Do the charges −1, −1.05 and 1 bind at masses 1, 2/3 and 1?

In the 3D continuum (ħ = 1), three particles with masses 1, 2/3 and 1 and charges −1, −1.05 and 1 have
H = p₁²/2 + 3p₂²/4 + p₃²/2 + 1.05/r₁₂ − 1/r₁₃ − 1.05/r₂₃.
E is the bottom of the spectrum at zero total momentum, with no exchange symmetry imposed.

Final and intermediate bounds are rounded outwards (lower ones down, upper ones up), with their coefficients rounded in the safe direction. Percentages come from the printed numbers.

1. The threshold. The atom 13 has reduced mass 1/2 and energy −1/4 and the atom 23 has reduced mass 0.4 and energy −0.2205, so binding means E < −1/4.

2. One exponential. Any state's mean energy bounds E from above. Put r₁₂ = x + y, r₁₃ = x + z, r₂₃ = y + z, with volume r₁₂r₁₃r₂₃ dx dy dz. For the weight exp(−αx − βy − γz), let Π = αβγ. In units of 1/Π³, the overlap (the integral of 1) is 2(α + β + γ)(αβ + αγ + βγ) − 4Π, and the integral of 1/r₁₂ is 2α²β² + (α + β + γ)Π. By parts, ψ = e^(−F) has ⟨p²⟩ = ⟨∇²F⟩/2. Between two exponentials with exponents a, b and a′, b′ at a particle, its p² gives (a + b)(a′ + b′) − (ab′ + a′b)(1 − cos θ), with θ the angle there, and the integral of 1 − cos θ₁ is 4α²(β + γ). Take ψ = exp(−13r₁₃/2 − r₂₃/2).
ψ² has (α, β, γ) = (13, 1, 14), Π = 182 and overlap 2·28·209 − 4·182 = 10976. 1/r₁₂ gives 2·13² + 5096 = 5434, 1/r₁₃ gives 2·182² + 5096 = 71344 and 1/r₂₃ gives 2·14² + 5096 = 5488.
Then p₁² gives (13/2)·71344 = 463736, p₂² gives (1/2)·5488 = 2744 and p₃² gives (13/2)·71344 + (1/2)·5488 = 466480. The kinetic energy is (1/2)·463736 + (3/4)·2744 + (1/2)·466480 = 467166 and the net attraction is −1.05·5434 + 71344 + 1.05·5488 = 71400.7.
Multiplying the exponents by λ gives ⟨H⟩ ≤ 42.5625λ² − 6.50516λ. At λ ≈ 0.07642, E ≤ −6.50516²/(4·42.5625) ≤ −0.24855. That is 0.58% above −1/4.

3. Two exponentials. Take ψ = φ + χ, with φ = exp(−12r₁₃ − r₂₃) and χ = exp(r₁₂ − 5r₁₃ − 9r₂₃).
φ² has (α, β, γ) = (24, 2, 26), Π = 1248 and overlap 2·52·724 − 4·1248 = 70304. 1/r₁₂ gives 2·48² + 64896 = 69504, 1/r₁₃ gives 2·624² + 64896 = 843648 and 1/r₂₃ gives 2·52² + 64896 = 70304.
Then p₁² gives 12·843648 = 10123776, p₂² gives 70304 and p₃² gives 12·843648 + 70304 = 10194080. The kinetic energy is (1/2)·10123776 + (3/4)·70304 + (1/2)·10194080 = 10211656 and the net attraction is −1.05·69504 + 843648 + 1.05·70304 = 844488.
φχ has (α, β, γ) = (16, 9, 27), Π = 3888 and overlap 2·52·819 − 4·3888 = 69624. 1/r₁₂ gives 2·144² + 202176 = 243648, 1/r₁₃ gives 2·432² + 202176 = 575424 and 1/r₂₃ gives 2·243² + 202176 = 320274. The three 1 − cos θ give 36864, 13932 and 72900.
Then p₁² gives 48·69624 + 12·36864 = 3784320, p₂² gives 8·69624 + 13932 = 570924 and p₃² gives 182·69624 − 113·72900 = 4433868. The kinetic energy is (1/2)·3784320 + (3/4)·570924 + (1/2)·4433868 = 4537287 and the net attraction is −1.05·243648 + 575424 + 1.05·320274 = 655881.3.
χ² has (α, β, γ) = (8, 16, 28), Π = 3584 and overlap 2·52·800 − 4·3584 = 68864. 1/r₁₂ gives 2·128² + 186368 = 219136, 1/r₁₃ gives 2·224² + 186368 = 286720 and 1/r₂₃ gives 2·448² + 186368 = 587776.
Then p₁² gives −219136 + 5·286720 = 1214464, p₂² gives −219136 + 9·587776 = 5070848 and p₃² gives 5·286720 + 9·587776 = 6723584. The kinetic energy is (1/2)·1214464 + (3/4)·5070848 + (1/2)·6723584 = 7772160 and the net attraction is −1.05·219136 + 286720 + 1.05·587776 = 673792.
Relative to φ², the other two have the weights 2·(26/81)³ ≈ 0.06614469 and (39/112)³ ≈ 0.04222209. The sums are about 77816.8 for the norm, 10839900 for the kinetic energy and 916320 for the attraction.
Multiplying the exponents by λ gives ⟨H⟩ ≤ 139.301λ² − 11.7753λ. At λ ≈ 0.04227, E ≤ −11.7753²/(4·139.301) ≤ −0.24884.

Result: E ≤ −1/4, the threshold itself. The trial states reach only −0.24884, so they fail to prove binding. A large basis reaches −0.25028 (uncertified).

Second case. Three particles with masses 1, 2/3 and 1 and charges −1, −1 and 1.05 have
H = p₁²/2 + 3p₂²/4 + p₃²/2 + 1/r₁₂ − 1.05/r₁₃ − 1.05/r₂₃.

1. The threshold. The atom 13 has reduced mass 1/2 and energy −0.275625 and the atom 23 has reduced mass 0.4 and energy −0.2205, so binding means E < −0.275625. Far away, particle 2 feels −1/(20r), which guarantees some binding but not how much.

2. One exponential. Take ψ = exp(−6r₁₃ − r₂₃/2).
ψ² has (α, β, γ) = (12, 1, 13), Π = 156 and overlap 2·26·181 − 4·156 = 8788. 1/r₁₂ gives 2·12² + 4056 = 4344, 1/r₁₃ gives 2·156² + 4056 = 52728 and 1/r₂₃ gives 2·13² + 4056 = 4394.
Then p₁² gives 6·52728 = 316368, p₂² gives (1/2)·4394 = 2197 and p₃² gives 6·52728 + (1/2)·4394 = 318565. The kinetic energy is (1/2)·316368 + (3/4)·2197 + (1/2)·318565 = 1276457/4 and the net attraction is −4344 + 1.05·52728 + 1.05·4394 = 55634.1.
Multiplying the exponents by λ gives ⟨H⟩ ≤ 36.3125λ² − 6.33068λ. At λ ≈ 0.08717, E ≤ −6.33068²/(4·36.3125) ≤ −0.27592. That is 0.11% below −0.275625.

3. Two exponentials. Take ψ = φ + 0.8χ, with φ = exp(r₁₂ − 5r₁₃ − 7r₂₃) and χ = exp(−8r₁₃ − r₂₃).
φ² has (α, β, γ) = (8, 12, 24), Π = 2304 and overlap 2·44·576 − 4·2304 = 41472. 1/r₁₂ gives 2·96² + 101376 = 119808, 1/r₁₃ gives 2·192² + 101376 = 175104 and 1/r₂₃ gives 2·288² + 101376 = 267264.
Then p₁² gives −119808 + 5·175104 = 755712, p₂² gives −119808 + 7·267264 = 1751040 and p₃² gives 5·175104 + 7·267264 = 2746368. The kinetic energy is (1/2)·755712 + (3/4)·1751040 + (1/2)·2746368 = 3064320 and the net attraction is −119808 + 1.05·175104 + 1.05·267264 = 344678.4.
φχ has (α, β, γ) = (12, 7, 21), Π = 1764 and overlap 2·40·483 − 4·1764 = 31584. 1/r₁₂ gives 2·84² + 70560 = 84672, 1/r₁₃ gives 2·252² + 70560 = 197568 and 1/r₂₃ gives 2·147² + 70560 = 113778. The three 1 − cos θ give 16128, 6468 and 33516.
Then p₁² gives 32·31584 + 8·16128 = 1139712, p₂² gives 6·31584 + 6468 = 195972 and p₃² gives 108·31584 − 61·33516 = 1366596. The kinetic energy is (1/2)·1139712 + (3/4)·195972 + (1/2)·1366596 = 1400133 and the net attraction is −84672 + 1.05·197568 + 1.05·113778 = 242241.3.
χ² has (α, β, γ) = (16, 2, 18), Π = 576 and overlap 2·36·356 − 4·576 = 23328. 1/r₁₂ gives 2·32² + 20736 = 22784, 1/r₁₃ gives 2·288² + 20736 = 186624 and 1/r₂₃ gives 2·36² + 20736 = 23328.
Then p₁² gives 8·186624 = 1492992, p₂² gives 23328 and p₃² gives 8·186624 + 23328 = 1516320. The kinetic energy is (1/2)·1492992 + (3/4)·23328 + (1/2)·1516320 = 1522152 and the net attraction is −22784 + 1.05·186624 + 1.05·23328 = 197665.6.
Relative to φ², the other two have the weights 1.6·(64/49)³ ≈ 3.565100 and 0.64·4³ = 40.96. The sums are about 1109587 for the norm, 70403280 for the kinetic energy and 9304676 for the attraction.
Multiplying the exponents by λ gives ⟨H⟩ ≤ 63.4500λ² − 8.38571λ. At λ ≈ 0.06608, E ≤ −8.38571²/(4·63.4500) ≤ −0.27706.

Result: E ≤ −0.27706. The system is bound by at least 0.27706 − 0.275625 ≥ 0.00143, or about 0.52% of the atom's binding energy. A large basis gives −0.27886 (uncertified), so the proof finds about 44% of the binding.
Step 3's state has ⟨1/r₁₂⟩ ≤ 0.0807, ⟨1/r₁₃⟩ ≈ 0.508 and ⟨1/r₂₃⟩ ≈ 0.0970. So it stays below −0.275625 while the coefficient of 1/r₁₂ is under 1 + 0.00143/0.0807 ≥ 1.017.